The Ising ferromagnet in a field on a three-dimensional net with coordination 4 and 6, from its Lee–Yang zeros

The infinite net has sites A, B, C and D in each cell (r₁,r₂,r₃). The bonds are A–A(0,0,1), A–C, A–C(0,−1,0), A–D(−1,0,0), A–D(−1,−1,0), B–C, B–C(0,−1,0), B–D, B–D(0,−1,0), C–C(0,0,1), D–D(0,0,1) and their translates, where a bare letter means cell 0. Relative to all spins up, each bond of unlike spins has weight u = e^(−2βJ) = 3/4, and each down spin z = e^(−2βh) = 1/2. Bound p = lim (ln Z)/N per site.

Bounds, including that on the zeros' angle, are rounded outwards (lower ones down, upper ones up). Gaps come from the printed numbers.

By Lee and Yang all zeros lie at z = e^(iθ), so p is the mean of g(x) = ½ ln(1/4 + (1/2)x) over x = 2 − 2cos θ in [0, 4], and g's derivatives alternate in sign. The cluster expansion p = Σ bₖzᵏ gives cₖ = ⟨cos kθ⟩ = −k bₖ, and then ⟨x⟩ = 2 − 2c₁, ⟨x²⟩ = 6 − 8c₁ + 2c₂, and so on.

A cell has one site of coordination 4 and three sites of coordination 6, eleven bonds, no triangles and eight four-rings. Expanding the density of down spins on Weitz's tree of self-avoiding walks gives, per cell of four sites:
4b₁ = u⁴ + 3u⁶, so c₁ ≈ −0.2126
4b₂ = (7/2)u⁸ + 3u¹⁰ − (17/2)u¹², so c₂ ≈ −0.1250
4b₃ = 2u¹⁰ + (43/3)u¹² − 15u¹⁴ − 42u¹⁶ + 42u¹⁸, so c₃ ≈ −0.08642
4b₄ = u¹² + 22u¹⁴ + (147/4)u¹⁶ − 213u¹⁸ − (7/2)u²⁰ + 415u²² − (1037/4)u²⁴, so c₄ ≈ −0.06022
4b₅ = 26u¹⁶ + 148u¹⁸ − (1124/5)u²⁰ − 1396u²² + 2404u²⁴ + 1140u²⁶ − 3897u²⁸ + (9003/5)u³⁰, so c₅ ≈ −0.03975
4b₆ = 20u¹⁸ + 331u²⁰ + 352u²² − (27083/6)u²⁴ − 1727u²⁶ + (52429/2)u²⁸ − 23552u³⁰ − 20051u³² + 36380u³⁴ − (40363/3)u³⁶, so c₆ ≈ −0.02532
The next cₖ are about −0.0120, −0.00156.

For k = 0, 1, …, the moments mₖ = ⟨xᵏ⟩ begin 1, 19867/8192, then about 7.45060, 25.0499, 88.0693, 317.928. The means of (4 − x)xᵏ begin 12901/8192, then about 2.25009, 4.75251, 12.1302, 34.3494. These means, and the rules and series below, use the unrounded cₖ.

A Gauss, Radau or Lobatto rule replaces the spectrum by a few weighted nodes with the same moments up to order K, fixing none, one or both ends of x's range as nodes. The others are the roots of a polynomial that is orthogonal under the weight which vanishes at those ends. The rule integrates a Hermite interpolant of g, whose remainder has one sign, so rules with a node at 0 give lower bounds and the others upper bounds.
K = 1: Lobatto gives 0.3937 g(0) + 0.6063 g(4) ≈ −0.2729 + 0.2458, so p ≥ −0.028.
   Gauss gives g(2.425), so p ≤ 0.191.
K = 2: Radau gives 0.2106 g(0) + 0.7894 g(3.072) ≈ −0.1460 + 0.2289, so p ≥ 0.082.
   Radau gives 0.61248 g(1.4288) + 0.3875 g(4) ≈ −0.01110 + 0.15712, so p ≤ 0.147.
K = 3: Lobatto gives 0.1274 g(0) + 0.5643 g(2.112) + 0.3083 g(4) ≈ −0.088 + 0.075 + 0.125, so p ≥ 0.112.
   Gauss, from the roots of x² − 4.4489x + 3.3387, gives 0.4209 g(0.9558) + 0.5791 g(3.493) ≈ −0.0668 + 0.2002, so p ≤ 0.134.
K = 4: Radau, from the roots of x² − 5.14365x + 5.47317, gives 0.08214 g(0) + 0.4287 g(1.504) + 0.48916 g(3.6401) ≈ −0.0569 + 0.0004 + 0.1779, so p ≥ 0.1214.
   Radau, from the roots of x² − 3.4728x + 1.9440, gives 0.30967 g(0.7015) + 0.45036 g(2.771) + 0.23997 g(4) ≈ −0.0789 + 0.1108 + 0.0973, so p ≤ 0.1292.

Gaps are relative to the last row's midpoint, p ≈ 0.127.
K | p ≥ | p ≤ | gap/p
5 | 0.1247 | 0.1278 | 2.4%
6 | 0.1259 | 0.1272 | 1.0%
7 | 0.12645 | 0.12694 | 0.39%
8 | 0.12665 | 0.12685 | 0.16%
These rules and 8 exact moments took 4 s. Up to K = 1 the lower rules don't beat the trivial p ≥ 0. The cluster expansion begins with about 0.1063 + 0.01563 + 0.003601 + 0.0009409 ≈ 0.1265. Over a range of z, K = 8 gives:
z | p ≥ | p ≤
1/10 | 0.021914 | 0.021915
1/4 | 0.057571 | 0.057572
1/2 | 0.12665 | 0.12685
3/4 | 0.2102 | 0.2150
9/10 | 0.261 | 0.281

The magnetization is M = ⟨(3/4)/(1/4 + (1/2)x)⟩. That function's derivatives have the opposite signs, so the K = 8 rules swap sides and give 0.6914 ≤ M ≤ 0.6948. The lowest node of the upper rule for p, x = 0.336, proves that zeros come within 0.589 radians of z = 1.